Raising a lower bound one operator at a time: the π electrons of carbonyl ylide with its C1–O and O–C3 bonds stretched to 1.50 Å, with one electron removed

Carbonyl ylide (C₂H₄O, SMILES C=[O+][CH2-], with its heavy atoms numbered from the left), with its C1–O and O–C3 bonds stretched from 1.29 to 1.50 Å. We keep 4 electrons in 3 atom-centred combinations of RHF/def2-SVP orbitals, and freeze the other 20. They are 1 = p(C1), 2 = p(O), 3 = p(C3).

Let a_p and b_p remove an up and a down electron from orbital p, and E_pq = a_p†a_q + b_p†b_q. Then H = Σ h_pq E_pq + ½ Σ (pq|rs) (E_pq E_rs − δ_qr E_ps) is defined by these rounded integrals, with h_pq = h_qp and (pq|rs) = (qp|rs) = (rs|pq). Any others are set to zero. That can drop small repulsion integrals. With that and the rounding, this H is only a model of the active space. Energies are in millihartree.
h11 = −1197, h22 = −1761, h33 = −1197, h12 = −81, h13 = −11, h23 = −81
(11|11) = 566, (11|22) = 312, (11|33) = 187, (22|22) = 807, (22|33) = 312, (33|33) = 566
(12|12) = 4, (23|23) = 4
(11|12) = −4, (11|13) = 11, (11|23) = −3, (22|12) = −14, (22|13) = 7, (22|23) = −14, (33|12) = −3, (33|13) = 11, (33|23) = −4

Here we take one electron away, and keep the same orbitals and geometry.

E₀ is the lowest energy of this finite-basis H for N↑ = 2 up and N↓ = 1 down electrons. Write u_p = a_p†a_p and d_p = b_p†b_p for the occupations. ⟨H⟩ is linear in the moments, the expectation values of normal-ordered products, which make up the reduced density matrices (RDMs). As H is real, we can take the state to be real, so that a product and its adjoint have the same moment. Minimizing ⟨H⟩ over all values of the moments that meet a chosen set of necessary conditions is a semidefinite program, and gives a lower bound (the variational 2-RDM method, or bootstrap).

The N-representability conditions that we impose are:
- Sum rules: ⟨(N↑ − 2)X⟩ = ⟨(N↓ − 1)X⟩ = 0, where X is 1, a_p†a_q or b_p†b_q.
- Products of occupations have the moments of some probability distribution over determinants. Any other moment has the box bounds ±0.5.
- The square O†O has ⟨O†O⟩ ≥ 0 for every real combination O of the operators in a chosen basis, so that their moment matrix ⟨A†B⟩ is positive semidefinite. It has a block for each way of changing N↑ and N↓: a†a (with b†b and 1), a†b, b†a, aa, ba, bb, a†a†, a†b†, b†b†, a, b, a† and b†. Complete blocks give the P (pair), Q (hole pair) and G (particle–hole) conditions.

This H is small enough to diagonalize, so we do that first. To make a trial state, we take the main kets of the exact lowest state, and optimize and round their amplitudes. This trial state, which we don't normalize, gives an upper bound. In its kets, pq creates the singlet pair a_p†b_q† + a_q†b_p†, pp creates a_p†b_p†, and a lone p creates a_p†.
ψ = 50|22 1⟩ − 50|22 3⟩ − 34|12 3⟩ + 34|23 1⟩ − 11|11 2⟩ − 11|11 3⟩ + 11|33 1⟩ + 11|33 2⟩
Its energy is U ≈ −3513.999, and its correlation energy, counted from the determinant of its most occupied natural orbitals, is 49. The orbitals hold 0.81, 1.38 and 0.81 electrons. By the gap we mean U minus the lower bound, and by a gain or loss a rise or fall of the lower bound. We also solve with complete blocks beforehand, and use that bound and E₀ to judge our progress and decide when to stop.

We start with the operators that act only within orbitals {1, 2}:
Block a†a: 1, u1, a1†a2, a2†a1, u2, d1, b1†b2, b2†b1, d2
Block a†b: a1†b1, a1†b2, a2†b1, a2†b2
Block b†a: b1†a1, b1†a2, b2†a1, b2†a2
Block aa: a2a1
Block ba: b1a1, b2a1, b1a2, b2a2
Block bb: b2b1
Block a†a†: a1†a2†
Block a†b†: a1†b1†, a1†b2†, a2†b1†, a2†b2†
Block b†b†: b1†b2†
Block a: a1, a2
Block b: b1, b2
Block a†: a1†, a2†
Block b†: b1†, b2†
The bound is then −3696.7.

At each step we look for single operators or small groups that would rule out the current minimizer, and shortlist them, mainly by cheap estimates that use ψ. We try each candidate by solving again, and keep the one that raises the bound most per operator. Those that we show or work through are picked afterwards: the winner, and a sample that favours large gains and violations. Choices are made before rounding, and ties or very near ties are broken arbitrarily. Gains, losses and computed bounds follow from the rounded gaps, so a very small gain or loss shows as zero. Moments, matrix entries, weights and other diagnostics are each rounded from unrounded values, so they can disagree in the last digits, or show as zero when small. Numbers are computed in floating point unless they are called proved. Proved bounds are rounded outwards, and the windows between them come from the printed numbers, as do percentages. By the minimizer we mean the optimal moments, taken near their analytic centre if they aren't unique.

The dual solution is a certificate: it writes ⟨H⟩ as the bound plus nonnegative terms, such as weighted squares. A term's slack is its value in ψ, so the slacks add up to the gap and show where the bound, or ψ, falls short. In a tight certificate, an operator's square can therefore have a large weight only if the operator nearly annihilates ψ. A certificate's split into squares isn't unique, so squares that we quote in different places can come from different splits. In tables, O combines the new operators, and perhaps some already in the basis, so that its square has a negative average at the minimizer.

Step 1. The gap is 182.7. We try 41 candidates, and show 9.
Slack in each block or other part of the certificate, leaving out any that rounds to zero: box bounds 122, determinants 21, a†a 12, a†b 2, b†a 8, aa 4, ba 8, a†b† 4, b†b† 2.
The off-diagonal moments that lower the minimizer's energy most, relative to ψ, are ⟨b2†b3⟩ = 0.5 (0.24 in ψ; coefficient −162 in ⟨H⟩, counting every term with this moment), ⟨a2†a3⟩ = 0.5 (0.31 in ψ; coefficient −162 in ⟨H⟩), ⟨b1†b2⟩ = 0.41 (0.24 in ψ; coefficient −162 in ⟨H⟩) and ⟨a1†a2⟩ = 0.40 (0.31 in ψ; coefficient −162 in ⟨H⟩).
add | O | ⟨O†O⟩ | in ψ | gain
a2†a3 | a2†a3 + 0.9 d1 − 0.7 u2 | −1.1 | 0.23 | 76.8
a3†a1 | a3†a1 + 0.7 a2†a1 − 0.6 d2 | −1.2 | 0.35 | 75.6
a3†a2 | a3†a2 + 0.7 d1 − 0.5 | −1.0 | 0.23 | 75.6
a3†b3 | a3†b3 − 0.7 a2†b2 | −0.55 | 0.54 | 3.9
a3a1 | a2a1 − 0.7 a3a1 | −0.55 | 0.057 | 66.3
b3a2 | b3a2 − 0.7 b2a2 | −0.52 | 0.046 | 10.7
a3†b1† | a3†b1† + 0.9 a2†b1† | −1.6 | 0.06 | 2.0
b1†b3† | b1†b2† + 0.5 b1†b3† | −0.33 | 0.065 | 51.4
a3† | a3† + 0.7 a2† | −0.55 | 0.057 | 70.0
We keep a2†a3, which moves an electron from p(C3) to p(O).

Step 2. The gap is 105.9. We try 39 candidates, and show 11.
Slack by part: box bounds 84, determinants 10, a†a 11, a†b† 1.
Terms with most slack, taking at most one from each block: 174(0.5 − ⟨b2†b3⟩) has 45; the square of u2 + 0.83 u1 − 0.55 a2†a3 − 0.95 + … with weight 184 has 10.
(a) The minimizer has ⟨b1†b3⟩ = −0.5 (0.07 in ψ; coefficient −22 in ⟨H⟩), ⟨u2b2†b3⟩ = 0.5 (0.18 in ψ; coefficient −28 in ⟨H⟩), ⟨u2⟩ = 0.57, ⟨d1⟩ = 0.19, ⟨d3⟩ = 0, ⟨d1d2⟩ = 0, ⟨d2d3⟩ = 0, ⟨u2b1†b2⟩ = 0.24 and ⟨d2b1†b3⟩ = 0. For O = b2†b3 + 0.8 b2†b1 − 0.6 u2,
⟨O†O⟩ = [⟨d3⟩ − ⟨d2d3⟩] + 0.64[⟨d1⟩ − ⟨d1d2⟩] + 0.36⟨u2⟩ + 1.6[⟨b1†b3⟩ − ⟨d2b1†b3⟩] − 1.2⟨u2b2†b3⟩ − 0.96⟨u2b1†b2⟩ = 0.00 + 0.12 + 0.21 − 0.80 − 0.60 − 0.23 = −1.30, against 0.12 in ψ.
Adding b2†b3 would constrain ⟨b2†b3⟩, ⟨u2b2†b3⟩, ⟨a2†b3†b2a3⟩ and ⟨b1†b3⟩, whose box-bound terms have slack 45 + 7 + 5 + 3 = 60. It gains 37.7.
(b) The minimizer has ⟨d2a1†a3⟩ = 0.5 (−0.20 in ψ; coefficient 14 in ⟨H⟩), ⟨a1†a3⟩ = −0.5 (−0.26 in ψ; coefficient −22 in ⟨H⟩), ⟨u1⟩ = 0.57, ⟨u3⟩ = 0.86, ⟨d2⟩ = 0.81, ⟨u1d2⟩ = 0.55 and ⟨u3d2⟩ = 0.68. For O = a3†b2† − 0.9 a1†b2†,
⟨O†O⟩ = [1 − ⟨u3⟩ − ⟨d2⟩ + ⟨u3d2⟩] + 0.81[1 − ⟨u1⟩ − ⟨d2⟩ + ⟨u1d2⟩] − 1.8[⟨d2a1†a3⟩ − ⟨a1†a3⟩] = 0.01 + 0.14 − 1.80 = −1.65, against 0.08 in ψ.
Adding a3†b2† would constrain ⟨d2a1†a3⟩ and ⟨a1†a3⟩, whose box-bound terms have slack 3 + 1 = 4. It gains 7.7.
Gains from other candidates: b1†b3 → 29.2; a1†b3 → 1.0; b2†a3 → 7.5; a3a2 → 3.5; b1a3 → 3.7; a1†b3† → 1.0; b2†b3† → 3.6; b3 → 25.7; b3† → 0.3.
We keep b2†b3, which moves an electron from p(C3) to p(O). The new certificate has b2†b3 in the square of b2†b3 − 0.8 d2 + 0.09 b2†b1 − 0.09 u2 + …, with weight 118, and its cross terms with b2†b3 supply −20 of the coefficient −28 of ⟨u2b2†b3⟩ in ⟨H⟩.

If a square averages to −v at the minimizer, forcing it up to zero should raise the bound by about kv²/2, where k is its stiffness. A new operator often gains more than that, since it allows other squares too. One extra solve gives the stiffness of every square: 1/k = gᵀ(∇²Φ)⁻¹g, where g is the gradient of that average with respect to the independent moments, and Φ = −μ Σ log det is the interior-point solver's barrier, summed over the blocks and scalar inequalities, at the central path's point with μ = gap/200. These estimates can be a poor guide, so we leave them out at steps where box bounds account for much of the gap, and out of a step's table, or its set of worked examples, if that has an estimate far above the gap.

Step 3. The gap is 68.2. We try 29 candidates, and show 10.
Slack by part: box bounds 17, determinants 12, a†a 31, a†b 1, ba 4, a†b† 3.
(a) The minimizer has ⟨d2a1†a3⟩ = 0.5 (−0.20 in ψ; coefficient 14 in ⟨H⟩), ⟨a1†a3⟩ = −0.5 (−0.26 in ψ; coefficient −22 in ⟨H⟩), ⟨u1⟩ = 0.77, ⟨u3⟩ = 0.65, ⟨d2⟩ = 0.61, ⟨u1d2⟩ = 0.42 and ⟨u3d2⟩ = 0.61. For O = a1†b2† − 0.9 a3†b2†,
⟨O†O⟩ = [1 − ⟨u1⟩ − ⟨d2⟩ + ⟨u1d2⟩] + 0.81[1 − ⟨u3⟩ − ⟨d2⟩ + ⟨u3d2⟩] − 1.8[⟨d2a1†a3⟩ − ⟨a1†a3⟩] = 0.04 + 0.28 − 1.80 = −1.48, against 0.08 in ψ.
Adding a3†b2† would give the enlarged matrix the lowest eigenvalue −0.90, whose eigenvector's square has stiffness 73, which suggests a gain of 30. It gains 35.2.
(b) The minimizer has ⟨a2†b2†b3a3⟩ = −0.5 (0.04 in ψ; coefficient 8 in ⟨H⟩), ⟨d3⟩ = 0.35 and ⟨u2d3⟩ = 0.35. For O = a2†b3 − a3†b2,
⟨O†O⟩ = [⟨d3⟩ − ⟨u2d3⟩] + [⟨d2⟩ − ⟨u3d2⟩] + 2⟨a2†b2†b3a3⟩ = 0.00 + 0.00 − 1.00 = −1.00, against 0.30 in ψ.
Adding a2†b3 and a3†b2 would give eigenvalue −0.73 and stiffness 180, so we expect 48. They gain 33.9, and separately they gain 25.9 and 4.0.
(c) The minimizer has ⟨u2a1†a3⟩ = −0.5 (−0.26 in ψ; coefficient 14 in ⟨H⟩), ⟨u2⟩ = 0.57, ⟨u1u2⟩ = 0.35, ⟨u2u3⟩ = 0.23, ⟨d2d3⟩ = 0 and ⟨a1†b3†b2a2⟩ = 0.21. For O = a3†a2 − 0.9 a1†a2 + 0.8 b2†b3,
⟨O†O⟩ = [⟨u2⟩ − ⟨u2u3⟩] + 0.81[⟨u2⟩ − ⟨u1u2⟩] + 0.64[⟨d3⟩ − ⟨d2d3⟩] + 1.8⟨u2a1†a3⟩ + 1.6⟨a2†b2†b3a3⟩ − 1.44⟨a1†b3†b2a2⟩ = 0.34 + 0.18 + 0.22 − 0.90 − 0.80 − 0.30 = −1.26, against 0.16 in ψ.
Adding a3†a2 would give eigenvalue −0.63 and stiffness 220, so we expect 44. It gains 36.9.
Gains from other candidates: a1†a3 → 7.2; b1†b3 → 3.5; b3†b2 → 35.6; a3†b1 → 4.0; b2†a3 → 19.9; b3a2 → 3.5; a3 → 2.8.
We keep a3†a2, which moves an electron from p(O) to p(C3).

Step 4. The gap is 31.3. We try 23 candidates, and show 6.
Terms with most slack: the square of b2†b3 − 0.5 d2 + 0.12 d1 − 0.16 + … with weight 152 has 13; 8.0(0.5 − ⟨d2a1†a3⟩) has 6; 8.0(0.5 − ⟨u2b1†b3⟩) has 3.5.
Off the diagonal, the energy is lowered most by ⟨b2†b3⟩ = 0.40 (0.24 in ψ; coefficient −162 in ⟨H⟩), ⟨d1a1†a3⟩ = −0.37 (−0.03 in ψ; coefficient 22 in ⟨H⟩), ⟨d3a1†a3⟩ = −0.37 (−0.03 in ψ; coefficient 22 in ⟨H⟩) and ⟨u1b1†b3⟩ = −0.14 (0.04 in ψ; coefficient 22 in ⟨H⟩).
The minimizer has ⟨a2†b2†b3a3⟩ = 0.094 (0.04 in ψ; coefficient 8 in ⟨H⟩), ⟨u2d2⟩ = 0.353 (0.40 in ψ), ⟨u2⟩ = 0.650 (0.61 in ψ), ⟨u3⟩ = 0.62, ⟨d2⟩ = 0.696, ⟨d3⟩ = 0.23 and ⟨u3d3⟩ = 0. For O = a2†b2† − 0.5 a3†b3†,
⟨O†O⟩ = [1 − ⟨u2⟩ − ⟨d2⟩ + ⟨u2d2⟩] + 0.25[1 − ⟨u3⟩ − ⟨d3⟩ + ⟨u3d3⟩] − ⟨a2†b2†b3a3⟩ = 0.007 + 0.038 − 0.094 = −0.049, against 0.028 in ψ.
Adding a3†b3† gains 1.3.
Other candidates:
add | O | ⟨O†O⟩ | in ψ | gain
b3†b2 | d2 − 0.7 a1†a2 + 0.6 b3†b2 − 0.5 a2†a1 + 0.3 b1†b2 − 0.6 | −0.12 | 0.17 | 14.7
a3†b2 | a3†b2 + 0.9 a1†b2 | −0.59 | 0.73 | 5.1
b2†a3 | b2†a3 + 0.9 b2†a1 | −1.1 | 0.11 | 5.0
b3a3 | b3a3 + 0.6 b1a2 − 0.5 b2a2 | −0.068 | 0.016 | 2.2
a3†b2† | a1†b2† − 0.9 a3†b2† | −1.1 | 0.08 | 8.0
We keep b3†b2, which moves an electron from p(O) to p(C3).

Step 5. The gap is 16.61. We try 24 candidates, and show 10.
Slack by part: box bounds 9.1, determinants 1.4, a†a 5.2, a†b† 0.9.
Terms with most slack: 8.0(0.5 − ⟨d2a1†a3⟩) has 5.6; the square of d1 + 0.73 u1 + 0.72 u2 − 1.65 + … with weight 456 has 4.2.
Off the diagonal, the energy is lowered most by ⟨d1a1†a3⟩ = −0.38 (−0.03 in ψ; coefficient 22 in ⟨H⟩), ⟨d3a1†a3⟩ = −0.38 (−0.03 in ψ; coefficient 22 in ⟨H⟩) and ⟨b2†b3⟩ = 0.29 (0.24 in ψ; coefficient −162 in ⟨H⟩).
The minimizer has ⟨d1a1†a3⟩ = −0.38 (−0.03 in ψ; coefficient 22 in ⟨H⟩), ⟨u1d1⟩ = 0.02 and ⟨u3d1⟩ = 0.08. For O = b1a1 + 0.9 b1a3,
⟨O†O⟩ = ⟨u1d1⟩ + 0.81⟨u3d1⟩ + 1.8⟨d1a1†a3⟩ = 0.02 + 0.06 − 0.68 = −0.60, against 0.049 in ψ.
Adding b1a3 gains 1.79.
Other candidates:
add | O | ⟨O†O⟩ | in ψ | gain
a3†a1 | a3†a1 − d2 + 0.8 | −0.81 | 0.46 | 5.56
a1†b3, a3†b1, a3†b3 | a1†b3 − a3†b3 + 0.6 a3†b1 | −0.88 | 0.022 | 11.67
a2†b3 | a2†b1 + a2†b3 | −0.83 | 0.039 | 6.69
a3†b2 | a1†b2 + a3†b2 | −0.60 | 0.81 | 5.44
b2†a3 | b2†a3 + 0.9 b2†a1 | −1.1 | 0.11 | 5.25
b3a2 | b1a2 − 0.9 b3a2 | −0.68 | 0.078 | 3.19
a2†b3† | a2†b1† − 0.8 a2†b3† + 0.7 a1†b1† | −0.36 | 0.34 | 2.11
a3†b1† | a1†b1† + a2†b1† + 0.8 a3†b1† | −0.43 | 0.10 | 1.86
a3†b2† | a1†b2† − 0.9 a3†b2† | −1.1 | 0.08 | 8.85
We keep a3†b2†, which puts a pair into p(O) and p(C3). To see why a2†b2† and a3†b2† go together, note that a2†b2†|33 1⟩ = −a3†b2†|23 1⟩. These kets have amplitudes 11 and 34 in ψ, so they cancel in a2†b2† + 0.32 a3†b2†. Its square averages to 0.0045 in ψ, against 0.019 for a2†b2† alone. The new certificate has a3†b2† in the square of a2†b2† + 0.23 a3†b2† + 0.12 a2†b1† − 0.06 a1†b2†, with weight 299, and its cross terms with a3†b2† supply −137 of the coefficient −162 of ⟨a2†a3⟩ in ⟨H⟩.

Step 6. The gap is 7.76. We try 21 candidates, and show 9.
Terms with most slack: 8.0(0.5 − ⟨u2b1†b3⟩) has 3.5; the square of d1 + 0.72 u1 + 0.52 d2 − 1.37 + … with weight 487 has 2.7.
(a) The minimizer has ⟨u2b1†b3⟩ = 0.5 (0.06 in ψ; coefficient 14 in ⟨H⟩), ⟨u2⟩ = 0.64, ⟨u3⟩ = 0.65, ⟨d1⟩ = 0.11, ⟨d3⟩ = 0.13, ⟨u2u3⟩ = 0.29, ⟨d1d3⟩ = 0 and ⟨u3b1†b3⟩ = −0.17. For O = u2 − b1†b3 − b3†b1 − 0.5 u3,
⟨O†O⟩ = ⟨u2⟩ + [⟨d3⟩ − ⟨d1d3⟩] + [⟨d1⟩ − ⟨d1d3⟩] + 0.25⟨u3⟩ − 4⟨u2b1†b3⟩ − ⟨u2u3⟩ + 2⟨u3b1†b3⟩ = 1.04 (diagonal) − 2.63 (cross terms) = −1.59, against 0.54 in ψ.
Adding u3, b1†b3 and b3†b1 would constrain ⟨u2b1†b3⟩, whose box-bound term has slack 3.5. They gain 3.73, and separately they gain 0.00, 3.33 and 3.34.
(b) The minimizer has ⟨u2d1⟩ = 0.10, ⟨u2d3⟩ = 0.13 and ⟨b1†b3⟩ = 0.08. For O = a2†b1 + a2†b3,
⟨O†O⟩ = [⟨d1⟩ − ⟨u2d1⟩] + [⟨d3⟩ − ⟨u2d3⟩] + 2[⟨b1†b3⟩ − ⟨u2b1†b3⟩] = 0.01 + 0.00 − 0.84 = −0.83, against 0.039 in ψ.
Adding a2†b3 would constrain ⟨u2b1†b3⟩, whose box-bound term has slack 3.5. It gains 4.29.
(c) For O = b1a2 − b3a2,
⟨O†O⟩ = ⟨u2d1⟩ + ⟨u2d3⟩ − 2⟨u2b1†b3⟩ = 0.10 + 0.13 − 1.00 = −0.77, against 0.085 in ψ.
Adding b3a2 would constrain ⟨u2b1†b3⟩, whose box-bound term has slack 3.5. It gains 3.19.
Gains from other candidates: a3†b1 → 3.15; a3†b2 → 0.09; b3†a2 → 2.35; b3a1 → 0.00; a1†b3†, a3†b1† and a3†b3† → 3.45; a3†b1† → 0.06.
We keep a2†b3, which moves an electron from p(C3) to p(O) and flips its spin.

Step 7. The gap is 3.47. We try 23 candidates.
Terms with most slack: the square of d1 + 0.75 u1 + 0.48 d2 − 1.32 + … with weight 473 has 2.2.
Off the diagonal, the energy is lowered most by ⟨b2†b3⟩ = 0.255 (0.241 in ψ; coefficient −162 in ⟨H⟩), ⟨u2b2†b3⟩ = 0.209 (0.181 in ψ; coefficient −28 in ⟨H⟩), ⟨b1†b3⟩ = 0.087 (0.070 in ψ; coefficient −22 in ⟨H⟩) and ⟨u2b1†b2⟩ = 0.188 (0.181 in ψ; coefficient −28 in ⟨H⟩).
As a check, we then solve for each operator not yet in block a†a, with these gains: a1†a3 → 0.00; a3†a1 → 0.10; u3 → 0.00; b1†b3 → 0.00; b3†b1 → 0.00; d3 → 0.00.
And for each not yet in block a†b: a1†b3 → 2.72; a3†b1 → 2.47; a3†b2 → 0.85; a3†b3 → 2.51.
And for each not yet in block ba: b3a1 → 0.00; b3a2 → 0.09; b1a3 → 0.00; b2a3 → 0.04; b3a3 → 0.00.
And for each not yet in block a†b†: a1†b3† → 0.50; a2†b3† → 0.38; a3†b1† → 0.00; a3†b3† → 0.16.
The best of these is also the best of our candidates. We keep a1†b3, which moves an electron from p(C3) to p(C1) and flips its spin. Note that a1†b3|33 2⟩ = −a1†b2|22 3⟩. These kets have amplitudes 11 and −50 in ψ, so they cancel in a1†b3 − 0.22 a1†b2. Its square averages to 0 in ψ, against 0.010 for a1†b3 alone. The new certificate has a1†b3 in the square of a1†b3 + 0.16 a2†b3 − 0.14 a1†b2 + 0.03 a2†b2, with weight 349, and its cross terms with a1†b3 supply −100 of the coefficient −162 of ⟨b2†b3⟩ in ⟨H⟩.

Step 8. The gap is 0.746. We try 23 candidates, and show 9.
Slack by part: a†a 0.66, a†b 0.01, ba 0.05, a†b† 0.03.
Terms with most slack: the square of u2 + 0.53 d2 − 0.51 a2†a3 − 1.26 + … with weight 170 has 0.58.
add | lowest eigenvector of the enlarged matrix | eigenvalue −v | eigenvector's square in ψ | k | kv²/2 | gain
a3†a1 | 0.6 b2†b1 − 0.6 a3†a1 − 0.4 a2†a1 + 0.2 b2†b3 + … | −0.10 | 0.024 | 0.052 | <0.001 | 0.166
a3†b1 | 0.7 a3†b1 + 0.4 a1†b3 − 0.4 a2†b3 − 0.3 a2†b1 + … | −0.021 | 0.0001 | 0.043 | <0.001 | 0.713
a3†b2 | 0.6 a3†b2 + 0.6 a1†b1 + 0.4 a2†b2 − 0.3 a1†b2 + … | −0.10 | 0.005 | 0.055 | <0.001 | 0.468
a3†b3 | 0.6 a3†b3 + 0.6 a2†b2 + 0.4 a1†b2 + 0.3 a1†b1 + … | −0.095 | 0.0080 | 0.075 | <0.001 | 0.621
b1†a3, b2†a3 | 0.6 b2†a3 + 0.5 b1†a3 − 0.4 b1†a2 + 0.4 b1†a1 + … | −0.038 | 0.026 | 0.11 | <0.001 | 0.000
b3a1 | 0.8 b1a1 − 0.5 b1a2 − 0.4 b3a1 + 0.1 b2a2 + … | −0.0025 | 0.00003 | 110000 | 0.34 | 0.356
b3a1, b2a3 | 0.5 b3a1 − 0.5 b2a1 + 0.4 b2a2 − 0.4 b2a3 + … | −0.054 | 0.010 | 0.16 | <0.001 | 0.377
b1a3, b2a3 | 0.6 b1a3 − 0.5 b2a3 − 0.4 b2a1 + 0.4 b2a2 + … | −0.050 | 0.017 | 0.11 | <0.001 | 0.199
a2†b3† | 0.7 a3†b2† + 0.4 a1†b1† − 0.4 a1†b2† − 0.3 a2†b3† + … | −0.0033 | 0.00093 | 10000 | 0.054 | 0.074
We keep a3†b1, which moves an electron from p(C1) to p(C3) and flips its spin. The new certificate has a3†b1 in the square of a3†b1 + 0.27 a2†b2 − 0.24 a2†b1 + 0.1 a1†b2, with weight 336.

With 8 operators added, the bound is −3514.032 and the gap is 0.033. We stop here, because little is left to gain in this way.

To judge what completing one block would gain, we can add up kv²/2 over the negative eigenvectors that it would have at the last minimizer:
block | lowest eigenvalue | Σ kv²/2 | gain
a†a | −0.11 | <0.001 | 0.024
a†b | −0.10 | <0.001 | 0.024
b†a | −0.080 | <0.001 | 0.000
aa | 0.023 | 0 | 0.000
ba | −0.087 | <0.001 | 0.024
bb | 0 | 0 | 0.000
a†a† | 0 | 0 | 0.000
a†b† | −0.12 | <0.001 | 0.024
b†b† | 0.026 | 0 | 0.000
Completing every block, which gives all of P, Q and G, would leave a gap of 0.009. Adding the T1 and T2 conditions as well, ⟨O†O + OO†⟩ ≥ 0 for every cubic O, would leave 0.009.

For a proof in whole numbers, we take the conditions that we chose, and leave out operators or split blocks wherever that loses little. We then search for whole numbers near their sum-of-squares certificate for 20⟨H⟩, by lattice reduction and simulated annealing. Each Gram matrix Z below is given by its lower triangle. It is positive semidefinite, since in Gaussian elimination every pivot is positive, and so Σ Z_AB ⟨A†B⟩ ≥ 0.

1: 13169
d2: −7914 4920
u2: −7503 4504 4351
d1: −6358 3904 3532 3219
b2†b3: 3261 −2443 −1716 −1981 2508
u1: −5192 3006 2934 2478 −987 2139
a2†a3: 3385 −1853 −2025 −1428 115 −1433 1202
b2†b1: 3078 −1675 −1815 −1331 140 −1321 1054 995
a1†a2: −1642 1060 917 856 −673 598 −307 −289 253
a2†a1: −375 94 168 173 208 259 −178 −212 0 159
b3†b2: −1104 703 618 564 −404 411 −230 −205 157 4 104
a3†a2: 144 −158 −42 −150 310 −20 −87 −76 −60 31 −35 54
b1†b2: 534 −345 −281 −300 253 −200 76 82 −88 −12 −53 28 35
Pivots: 13169, 164, 76, 5.6, 26, 1.1, 1.0, 1.7, 1.5, 0.12, 0.10, 0.11, 0.0005

a2†b1: 9180
a3†b1: −1598 6569
a1†b3: 0 0 5033
a1†b2: 1035 509 −596 2917
a2†b3: 80 0 60 −669 2427
a1†b1: 1713 0 0 −1643 0 1921
a2†b2: −165 1693 365 1259 −898 −537 1168
Pivots: 9180, 6291, 5033, 2654, 2255, 165, 0.03

a2†b2†: 5334
a2†b1†: 1711 706
a3†b2†: 1811 611 623
a1†b1†: 1416 604 509 519
a1†b2†: −175 −157 −80 −142 72
Pivots: 5334, 157, 2.4, 0.26, 0.34

Sum rules: (N↑ − 2)(−120 a1†a2 − 196 a1†a3 + 2786 a2†a3 − 120 b1†b2 + 440 b1†b3 − 160 b2†b3) + (N↓ − 1)(440 a1†a3 − 160 a2†a3 − 120 b1†b2 + 454 b1†b3 + 2714 b2†b3)
Subtract the averages of all these from 20⟨H⟩. For example, these coefficients of 20⟨H⟩ split as follows:
⟨a1†a2⟩: −3240 = −2502 (a†a) − 858 (a†b†) + 120 (sum rules)
⟨a1†a3⟩: −440 = −356 (a†a) + 160 (a†b†) − 244 (sum rules)
⟨a2†a3⟩: −3240 = 3008 (a†a) − 3622 (a†b†) − 2626 (sum rules)
⟨b1†b2⟩: −3240 = 3274 (a†a) − 3616 (a†b) − 3138 (a†b†) + 240 (sum rules)
⟨b2†b3⟩: −3240 = −572 (a†a) − 2988 (a†b) + 320 (sum rules)
⟨u2a1†a3⟩: 280 = 476 (a†a) − 196 (sum rules)
⟨d2a1†a2⟩: −560 = 2308 (a†a) − 2518 (a†b) − 350 (a†b†)
⟨u2b1†b2⟩: −560 = −4192 (a†a) + 330 (a†b) + 3422 (a†b†) − 120 (sum rules)
⟨u2b2†b3⟩: −560 = −2196 (a†a) + 1796 (a†b) − 160 (sum rules)
⟨d2a2†a3⟩: −560 = −4022 (a†a) + 3622 (a†b†) − 160 (sum rules)
The part of the remainder that has only occupations is −20423 − 15263⟨u1⟩ − 18832⟨u2⟩ − 24519⟨u3⟩ − 31883⟨d1⟩ − 22507⟨d2⟩ − 33908⟨d3⟩ + 704⟨u1u2⟩ + 3740⟨u1u3⟩ + 7766⟨u1d1⟩ + 3073⟨u1d2⟩ + 8773⟨u1d3⟩ + 7416⟨u2u3⟩ + 7650⟨u2d1⟩ + 2966⟨u2d2⟩ + 8667⟨u2d3⟩ + 10309⟨u3d1⟩ + 5617⟨u3d2⟩ + 11320⟨u3d3⟩ − 618⟨d1d2⟩ + 3740⟨d1d3⟩ + 8772⟨d2d3⟩.
Its lowest values on determinants are −70282 on u2u3d1, −70282 on u1u2d2, −70282 on u1u3d2, −70282 on u2u3d2, −70282 on u1u2d3 and −70281 on u1u2d1.
Every other moment cancels.
So E₀ ≥ −70282/20. The computed bound was −3514.032, so this shorter proof gives up 0.068.

With the trial state, we have proved −3514.100 ≤ E₀ ≤ −3513.999, a window of 0.101, or 0.21% of ψ's correlation energy. Our earlier diagonalization gave E₀ ≈ −3514.008, so the lower bound is off by 0.092 and the upper by 0.009.